TM gap above band 2 of a rectangular photonic crystal of square rods, with plane group p2mm

Light in the plane of an infinite crystal obeys −∇²E = (2πν)² εE, for the field perpendicular to the plane, where ν is 1 over the vacuum wavelength. The cell is spanned by perpendicular vectors of lengths 1 and 1.5. With centres in fractional coordinates, ε = 16 in a square of side 0.14 (parallel to the axes) centred at (0, 1/2); ε = 16 in a square of side 0.28 (parallel to the axes) centred at (0, 0); and ε = 1 elsewhere. Bound max ν₂(k) and min ν₃(k) over the Brillouin zone.

Bounds, including that on |k|, are rounded outwards (lower ones down, upper ones up). So are the percentages that bound gap/midgap, which come from the printed bounds on ν.

Wave vectors are listed in the reciprocal basis, so exp(2πi G·r) is periodic for integers G = (h, j), and |G|² = h² + (4/9)j². The squares fill f = 0.14²/1.5 ≈ 0.01307 and 0.28²/1.5 ≈ 0.05227 of the cell. So ε has mean 1.980 and Fourier coefficients 15 × Σ f F S, where F is the product of sin x/x at x = π × side × each Cartesian component of G, and S is the mean of exp(−2πi G·r) over the centres. These are the first few, with each entry calculated from unrounded values:

G | G² | F | S | coefficient
(0, 1) | 4/9 | 0.986, 0.944 | −1, 1 | 0.547
(1, 0) | 1 | 0.968, 0.876 | 1, 1 | 0.876
(1, 1) | 13/9 | 0.954, 0.827 | −1, 1 | 0.461
(0, 2) | 16/9 | 0.944, 0.786 | 1, 1 | 0.801
(1, 2) | 25/9 | 0.914, 0.688 | 1, 1 | 0.719
(2, 0) | 4 | 0.876, 0.558 | 1, 1 | 0.609
(0, 3) | 4 | 0.876, 0.558 | −1, 1 | 0.266

Write [g] for a function's matrix in the kept plane waves. Ritz's method, with [ε], gives upper bounds. By Cauchy–Schwarz, multiplication by a positive g is at least the operator that is [1/g]⁻¹ on those waves and 0 on the rest. Apply that to g = c − ε, with a constant c > 16. The omitted waves then decouple and see ε = c. So replacing [ε] by c − [1/g]⁻¹ gives lower bounds, so long as each omitted wave has |k + G|² ≥ cν².

For example, at k = (0, 1/2) keep the two waves with |k + G|² = 1/9, the next having 1. The better standing wave puts 0.0653 + 0.0364 of its square in the squares, so ν₁² ≤ (1/9)/(0.1017×16 + 0.8983×1), or ν₁ ≤ 0.210. For ν = 0.174, c ≈ 33.03, and the replacement's larger eigenvalue is c − 1/(0.1017×0.058720 + 0.8983×0.031221) ≈ 3.633, at most |k|²/ν² ≈ 3.670. So ν₁ ≥ 0.174 there.

Symmetry and time reversal leave 1/4 of the zone, a quadrilateral with corners Γ = (0, 0), Y = (0, 1/2), X = (1/2, 0) and S = (1/2, 1/2). There |k| ≤ 0.601, so c = (least omitted |G| − 0.601)²/0.62², rounded down, serves up to ν = 0.62. Where a coarse search puts the edges:

waves | next G² | c | ν₂ at X | ν₃ at X | time
15 | 4 | 5.09 | ≤ 0.456, no lower bound | ≤ 0.472, no lower bound | 4 ms
47 | 97/9 | 18.7 | [0.342, 0.429] | [0.410, 0.461] | 10 ms
133 | 256/9 | 58.2 | [0.4118, 0.4208] | [0.4526, 0.4568] | 43 ms
349 | 676/9 | 169 | [0.4180, 0.4200] | [0.45564, 0.45640] | 0.4 s

With 349 waves, the symmetry points and corners have:

k | vacuum ν² | ν₂ | ν₃
Γ | 0, 4/9 (×2) | [0.355, 0.357] | [0.539, 0.541]
Y | 1/9 (×2), 1 (×2) | [0.268, 0.270] | [0.575, 0.578]
X | 1/4 (×2), 25/36 (×4) | [0.418, 0.420] | [0.455, 0.457]
S | 13/36 (×4) | [0.398, 0.400] | [0.502, 0.504]

The quadratic form is convex in k. So on a triangle, the top Ritz value in the centre's two lowest states is greatest at a corner, and bounds ν₂ from above. Five triangles give ν₂ ≤ 0.4552:

corners | its ν there
Γ, Y, (1/4, 1/4) | 0.3920, 0.2973, 0.3597
Γ, (1/4, 0), (1/4, 1/4) | 0.3647, 0.3812, 0.3691
(1/4, 0), X, (1/4, 1/4) | 0.3801, 0.4451, 0.3736
(1/4, 1/4), Y, S | 0.3652, 0.2819, 0.4552
(1/4, 1/4), X, S | 0.3746, 0.4458, 0.4303

For ν₃, take the lower-bound form, replace it by its tangent in k at the centre, and add a large penalty, of rank two, on its own two lowest states there. The least eigenvalue is then at most ν₃², and concave in k, so it's least at a corner. Five triangles give ν₃ ≥ 0.4134:

corners | its ν there
Γ, Y, (1/4, 1/4) | 0.5084, 0.5621, 0.5182
Γ, (1/4, 0), (1/4, 1/4) | 0.5247, 0.5253, 0.5221
(1/4, 0), X, (1/4, 1/4) | 0.5246, 0.4134, 0.5178
(1/4, 1/4), Y, S | 0.5233, 0.5572, 0.4476
(1/4, 1/4), X, S | 0.5087, 0.4203, 0.4783

Now bisect the worst cell repeatedly, each half keeping its parent's bound if that is better.

triangles | max ν₂ ≤ | min ν₃ ≥ | gap/midgap ≥ | time
2 + 2 | 0.4722 | 0.4031 | not proved | 0.2 s
5 + 5 | 0.4552 | 0.4134 | not proved | 0.6 s
20 + 20 | 0.4227 | 0.4535 | 7.0% | 2.8 s
80 + 80 | 0.4200 | 0.4556 | 8.1% | 10 s

So 0.4200 < ν < 0.4556 has no TM mode. Conversely ν₂ ≥ 0.4180 at X and ν₃ ≤ 0.4564 there too, which encloses both edges and limits the ratio to 8.8%. Before rounding, the cutoff's uncertainty in those two levels makes up nearly all of the enclosures' combined width. Those two Ritz states hold 76% and 30% of their electric energy where ε = 16.

TE modes fill this gap: band 2 runs from below 0.324 at Y to above 0.571 at Γ.

With 147 waves and other sizes:

side | max ν₂ | min ν₃
0.11, 0.25 | [0.458, 0.475] | [0.469, 0.476]
0.13, 0.27 | [0.424, 0.438] | [0.457, 0.464]
0.15, 0.29 | [0.394, 0.405] | [0.443, 0.450]
0.17, 0.31 | [0.368, 0.378] | [0.427, 0.435]

Raising ε anywhere lowers every frequency, so 0.438 < ν < 0.443 stays free of TM modes even if each side errs independently by up to 0.01.